Covering a molecule with small reduced density matrices: 10 electrons in 8 orbitals of CoH(CN)⁻

CoH(CN)⁻, linear at the metal. It lies along z. Bond lengths in Å: Co–H 1.55; Co–C 1.87. We keep 10 electrons in 8 localized ROHF/def2-SVP orbitals of the triplet, and freeze the other 32. Filled in the mean field: 1 = dxy(Co), 2 = dyz(Co), 3 = dxz(Co), 4 = σ(Co–H). Half filled: 5 = sd(Co), 6 = dx²−y²(Co). Empty: 7 = σ*(H–Co–C), 8 = outer σ(Co–H). Outer orbitals lie beyond the valence shells.

H = Σ h_pq E_pq + ½ Σ (pq|rs)(E_pq E_rs − δ_qr E_ps), where E_pq = a_p†a_q + b_p†b_q, and a and b annihilate up and down electrons. Our bounds are for this finite model, defined by these rounded integrals, with h_pq = h_qp, (pq|rs) = (qp|rs) = (rs|pq) and all others zero. Repulsion integrals under 6 were replaced by their mean field. All energies are in millihartree.
h11 = −6658, h22 = −6560, h33 = −6560, h44 = −3353, h55 = −5887, h66 = −6697, h77 = −3506, h88 = −2390, h45 = 441, h47 = 220, h48 = 726, h57 = −1515, h58 = 469, h78 = −301
(11|11) = 922, (11|22) = 836, (11|33) = 836, (11|44) = 329, (11|55) = 735, (11|66) = 890, (11|77) = 448, (11|88) = 288, (22|22) = 887, (22|33) = 820, (22|44) = 339, (22|55) = 743, (22|66) = 842, (22|77) = 451, (22|88) = 293, (33|33) = 887, (33|44) = 339, (33|55) = 743, (33|66) = 842, (33|77) = 451, (33|88) = 293, (44|44) = 508, (44|55) = 325, (44|66) = 329, (44|77) = 340, (44|88) = 303, (55|55) = 696, (55|66) = 740, (55|77) = 425, (55|88) = 280, (66|66) = 936, (66|77) = 450, (66|88) = 289, (77|77) = 350, (77|88) = 248, (88|88) = 233
(12|12) = 34, (13|13) = 34, (15|15) = 35, (16|16) = 19, (17|17) = 12, (23|23) = 33, (24|24) = 6, (25|25) = 19, (26|26) = 34, (27|27) = 8, (28|28) = 7, (34|34) = 6, (35|35) = 19, (36|36) = 34, (37|37) = 8, (38|38) = 7, (45|45) = 13, (47|47) = 63, (48|48) = 44, (56|56) = 35, (57|57) = 94, (58|58) = 13, (67|67) = 12, (78|78) = 10
(11|45) = −46, (11|47) = −44, (11|48) = −82, (11|57) = 208, (11|58) = −67, (11|78) = 41, (22|45) = −53, (22|47) = −41, (22|48) = −86, (22|56) = −17, (22|57) = 217, (22|58) = −64, (22|67) = −7, (22|78) = 39, (33|45) = −53, (33|47) = −41, (33|48) = −86, (33|56) = 17, (33|57) = 217, (33|58) = −64, (33|67) = 7, (33|78) = 39, (44|45) = −41, (44|47) = 101, (44|48) = −59, (44|57) = 27, (44|78) = 31, (55|45) = −48, (55|47) = −36, (55|48) = −78, (55|57) = 194, (55|58) = −60, (55|78) = 33, (66|45) = −47, (66|47) = −45, (66|48) = −82, (66|57) = 211, (66|58) = −67, (66|78) = 41, (77|45) = −30, (77|47) = 24, (77|48) = −49, (77|57) = 76, (77|58) = −25, (77|78) = 28, (88|45) = −19, (88|47) = 23, (88|48) = −31, (88|57) = 31, (88|58) = −8, (88|78) = 21
(12|35) = −7, (12|36) = 15, (12|37) = −6, (13|25) = −7, (13|26) = −15, (13|27) = −6, (15|17) = 13, (15|23) = 17, (17|23) = 7, (25|26) = 7, (25|27) = 9, (26|27) = 6, (35|36) = −7, (35|37) = 9, (36|37) = −6, (45|47) = −10, (45|48) = 13, (45|57) = −22, (47|57) = −19, (47|58) = 10, (48|57) = −18, (56|67) = 14, (57|58) = −19

We want to raise a lower bound on the energy E of the lowest triplet by treating small clusters of orbitals exactly. Which clusters should they be, and how much does it matter that they agree where they overlap? The variational 2-RDM (two-electron reduced density matrix) lower bound, or bootstrap, is a semidefinite program. Its unknowns are the one- and two-body moments (expectation values), and it minimizes ⟨H⟩ under conditions that the true state meets. The moments that it finds, the minimizer, need not be those of any state. They can be taken real, and averaged over spin rotations and the changes of orbitals' signs that leave H unchanged. For an open shell, averaging over rotations makes the program smaller but the bound weaker. We start with the sum rules ⟨N⟩ = 10, ⟨E_pq N⟩ = 10⟨E_pq⟩ and ⟨S²⟩ = 2, and with ⟨O†O⟩ ≥ 0 for every O that removes two electrons (the P condition), adds two (Q) or moves one (G). At each step we try several further conditions, and keep the cheapest that gains at least half as much as the best.

For orbital 1, say, n1 = E11, m1 = 2 − n1, S1 is its spin, and z1, s1 and d1 project on zero, single and double occupation. A configuration lists the number of electrons in each orbital. The upper bound comes from a truncated configuration-interaction (CI) trial state, here CISDT (up to three electrons moved from 22122100), at −30474.317. Its main configurations, with their weights rounded down, are 21222100 57.1%, 12122200 40.1%, 21220120 0.49%, 12120220 0.35%, 21221110 0.31%, 12121210 0.23%. We build several such states with the help of full CI, which is affordable here, and pick one with a small error. Full CI also guides the search, by showing how much is left to gain. Numbers are computed in floating point unless they are called proved. Proved bounds are rounded outwards. Unproved energies and gains can be off by 1 in their last digit, as we round them so that they add up. Working uses the printed numbers, an expectation value given without working uses the unrounded moments, and a 0 may be a small number rounded.

Step 1. P, Q and G give −30488.012, which leaves a gap of 13.695. We show a few of the moments, rounded, in units of 10⁻³. We mostly pick ones that differ a lot from the trial state's, or that a test below depends on.
moment | meaning | trial state | minimizer
d7 | σ*(H–Co–C) doubly occupied | 12 | 28
m4n7 | holes in σ(Co–H) times electrons in σ*(H–Co–C) | 17 | 54
m4n8 | holes in σ(Co–H) times electrons in outer σ(Co–H) | 10 | 32
S1·S3 | spin correlation of dxy(Co) and dxz(Co) | 103 | 21
S1·S7 | spin correlation of dxy(Co) and σ*(H–Co–C) | −1 | −13
S3·S6 | spin correlation of dxz(Co) and dx²−y²(Co) | 0 | 81
E75 | an electron from sd(Co) to σ*(H–Co–C) | −28 | −43
Against the trial state, the minimizer changes the terms of H that move no electrons by +22.78. Among the others, it saves most on moving an electron from sd(Co) to σ*(H–Co–C) (−9.17), then an electron from sd(Co) to dx²−y²(Co) (−8.80), then a pair from sd(Co) to σ*(H–Co–C) (−6.92).

Erdahl's T1 condition is ⟨O†O + OO†⟩ ≥ 0 for any sum O of products of three annihilators. The three-body terms cancel. T2 is like T1, but for products of a creator followed by two annihilators. The negative eigenvalues of the whole T1 matrix, over spin orbitals, add up to −286 in those units, with most weight on products of the orbitals 478 (13%), 457 (13%), 257 (11%) and 357 (11%). Those of T2 add up to −835, led by 7†57 (7%), 6†47 (6%), 5†47 (5%) and 7†17 (4%).

To find the numbered tests, we scan thousands of simple inequalities at the minimizer, and pick a few that it breaks, favouring short ones with a large estimated gain.

(1) The spin of σ*(H–Co–C) can't pair fully with dxy(Co) and dx²−y²(Co) at once. They have spin j ≤ 1, and its product with a spin ½ is at least −(j + 1)/2. So S7·(S1 + S6) ≥ −s7.
⟨s7 + S1·S7 + S6·S7⟩ = 10 + (−13) + (−12) = −15, which is impossible. The trial state gives 8.2.

(2) An odd number of electrons in σ(Co–H), σ*(H–Co–C) and outer σ(Co–H) leaves a net spin. With Y = m4 − n7 − n8 + 1 and T = S4 + S7 + S8, Y + 2Tz is odd, so its square is at least 1, and averaging over rotations gives 3Y² + 4T² ≥ 3.
⟨Y²⟩ = ⟨1 + 3 m4 − n7 − n8 + 2 z4 + 2 d7 + 2 d8 − 2 m4n7 − 2 m4n8 + 2 n7n8⟩ = 1000 + 3(32) − 65 − 26 + 2(13) + 2(28) + 2(8) − 2(54) − 2(32) + 2(16) = 963
⟨T²⟩ = ⟨¾ s4 + ¾ s7 + ¾ s8 + 2 S4·S7 + 2 S4·S8 + 2 S7·S8⟩ = ¾(6) + ¾(10) + ¾(10) + 2(−3) + 2(−2) + 2(−2) = 5.5
⟨3Y² + 4T² − 3⟩ = 3(963) + 4(5.5) − 3000 = −89, which is impossible. The trial state gives 0.1.

We can ask that a few orbitals have a positive reduced density matrix, with only the electron numbers and spins that the other orbitals can complete. Its higher moments are new unknowns, shared with any other condition on those orbitals.
A condition's cost is its number of Lagrange multipliers: one for an equation or inequality, and r(r + 1)/2 for each spin block with r rows, which makes 6304 for P, Q and G. Its least eigenvalue is that of its matrix at the current minimizer, in the moments' units, with a row for each distinct product of operators. Its gain is the rise in the bound when we add it and solve again. A density matrix has a row for each allowed state. Higher moments are chosen to make the least eigenvalue as large as possible, even where kept conditions share them.
We rank the small sets of orbitals by an estimate of their gain, and try the leading ones and a few others.
condition | cost | least eigenvalue | gain
density matrix of {1,4,8} | 104 | 0 | 0.000
density matrix of {1,6,7} | 104 | −0.46 | 0.472
density matrix of {4,5,7} | 104 | −0.90 | 2.363
density matrix of {4,5,8} | 104 | −0.81 | 0.702
density matrix of {4,7,8} | 104 | −0.31 | 1.008
We keep the density matrix of {4,5,7}, and the gap falls to 11.332.

T2′ extends T2 by letting each of its two squares add its own single annihilators, on any of the same orbitals, to O. Braces limit O to some orbitals. Doublet or quartet limits O to that spin. Three-positivity is ⟨O†O⟩ ≥ 0 for every O with terms of degree one and three, with the three-body moments as new unknowns.
How much of that density matrix was needed? Each of these follows from it, and is tried in its place.
condition | cost | least eigenvalue | gain | part of its gain
T1 on {4,5,7} | 37 | −12 | 1.441 | 61%
quartet T2 on {4,5,7} | 45 | −2.9 | 0.471 | 20%
density matrices of {4,5}, {4,7} and {5,7} | 45 | −2.5 | 0.342 | 14%
T2′ on {4,5,7} | 606 | −8.0 | 1.073 | 45%
T1 on {4,5,7} plus T2′ on {4,5,7} | 643 | – | 1.727 | 73%
three-positivity on {4,5,7} | 1094 | −11 | 2.232 | 94%

Step 2. The unit is now 10⁻⁴.
moment | meaning | trial state | minimizer
d7 | σ*(H–Co–C) doubly occupied | 121 | 260
S1·S3 | spin correlation of dxy(Co) and dxz(Co) | 1031 | 280
S1·S7 | spin correlation of dxy(Co) and σ*(H–Co–C) | −13 | −135
S3·S6 | spin correlation of dxz(Co) and dx²−y²(Co) | 0 | 835
E65 | an electron from sd(Co) to dx²−y²(Co) | −237 | 0

(3) The spin of dxy(Co) can couple to σ*(H–Co–C) only while that holds one electron, and S1·S7 is −¾ in a singlet and ¼ in a triplet. So S1·S7 ≥ −¾ s7.
⟨¾ s7 + S1·S7⟩ = ¾(111) + (−135) ≈ −52, which is impossible. The trial state gives 70.

(4) W = 2 S6·S7 + S1·S7 vanishes unless σ*(H–Co–C) has an unpaired electron. If only orbital 6 has one too, W ≥ −3/2, and if only 1 has, W ≥ −¾. If both have, W is ¾ in the quartet and −¾ ± ½√3 in the doublets. So, rounding down, W ≥ −(13/8) s7.
⟨(13/8) s7 + 2 S6·S7 + S1·S7⟩ = (13/8)(111) + 2(−90) + (−135) ≈ −135, which is impossible. The trial state gives 136.

An independent density matrix keeps its higher moments to itself, which matters only if it has two or more orbitals in common with another.
condition | cost | least eigenvalue | gain if independent | gain
density matrix of {1,7} | 15 | −8.6 | – | 0.078
density matrix of {1,4,7} | 104 | −3.0 | 0.178 | 0.210
density matrix of {1,6,7} | 104 | −3.7 | – | 0.371
density matrix of {1,7,8} | 104 | −3.3 | – | 0.150
density matrix of {3,7,8} | 104 | −2.8 | – | 0.047
density matrix of {4,5,8} | 104 | −2.1 | 0.146 | 0.202
density matrix of {4,7,8} | 104 | −3.1 | 0.810 | 1.065
We keep the density matrix of {4,7,8}, and the gap falls to 10.267.

Step 3.
moment | meaning | trial state | minimizer
d7 | σ*(H–Co–C) doubly occupied | 121 | 238
S1·S3 | spin correlation of dxy(Co) and dxz(Co) | 1031 | 261
S1·S7 | spin correlation of dxy(Co) and σ*(H–Co–C) | −13 | −139
S3·S6 | spin correlation of dxz(Co) and dx²−y²(Co) | 0 | 802
E65 | an electron from sd(Co) to dx²−y²(Co) | −237 | 0

The negative eigenvalues of T1 add up to −1410, led by 257 (13%), 357 (13%), 478 (10%) and 458 (10%). Those of T2 add up to −4197, led by 6†47 (7%), 7†17 (6%), 7†57 (5%) and 7†27 (3%).

(5) W = 2 S1·S7 + S6·S7 vanishes unless σ*(H–Co–C) has an unpaired electron. If only orbital 1 has one too, W ≥ −3/2, and if only 6 has, W ≥ −¾. If both have, W is ¾ in the quartet and −¾ ± ½√3 in the doublets. So, rounding down, W ≥ −(13/8) s7.
⟨(13/8) s7 + 2 S1·S7 + S6·S7⟩ = (13/8)(141) + 2(−139) + (−89) ≈ −138, which is impossible. The trial state gives 138.

condition | cost | least eigenvalue | gain if independent | gain
density matrix of {1,4,7} | 104 | −2.2 | 0.107 | 0.130
density matrix of {1,6,7} | 104 | −2.8 | – | 0.300
density matrix of {1,7,8} | 104 | −2.3 | 0.079 | 0.100
density matrix of {4,6,7} | 104 | −6.0 | 0.202 | 0.231
density matrix of {5,6,7} | 104 | −1.7 | 0.404 | 0.734
We keep the density matrix of {5,6,7}, and the gap falls to 9.533.

In one more step we solve with 6 conditions, but the one that we would keep narrows the gap by only 1%. We stop without it.

These three additions cost 312. Leaving out each addition in turn would lose 2.353, 1.073 and 0.734. For comparison, P, Q and G would leave 7.152 with all of T1 at a cost of 15792, or 1.840 with all of T2′ at a cost of 164856.

For the member of the multiplet with Sz = S, which S₊ annihilates, instead of the average over rotations, P, Q and G alone would cost 18200 and leave an energy gap of 6.383.

For the conditions that we kept, the Lagrange multipliers write H as a constant plus terms with nonnegative expectation values (a sum-of-squares certificate, too long to print). Rounding them and the trial state, checking in exact arithmetic and rounding the result outwards proves −30483.850 ≤ E ≤ −30474.317.
Evaluating the certificate in the trial state shows where the remaining gap is, rounded so as to add up: 0.404 in P, 2.568 in Q, 5.145 in G, 0.489 in the density matrix of {4,5,7}, 0.250 in the density matrix of {4,7,8} and 0.677 in the density matrix of {5,6,7}. Full CI gives −30474.763, so 0.446 of the gap is the trial state's own error.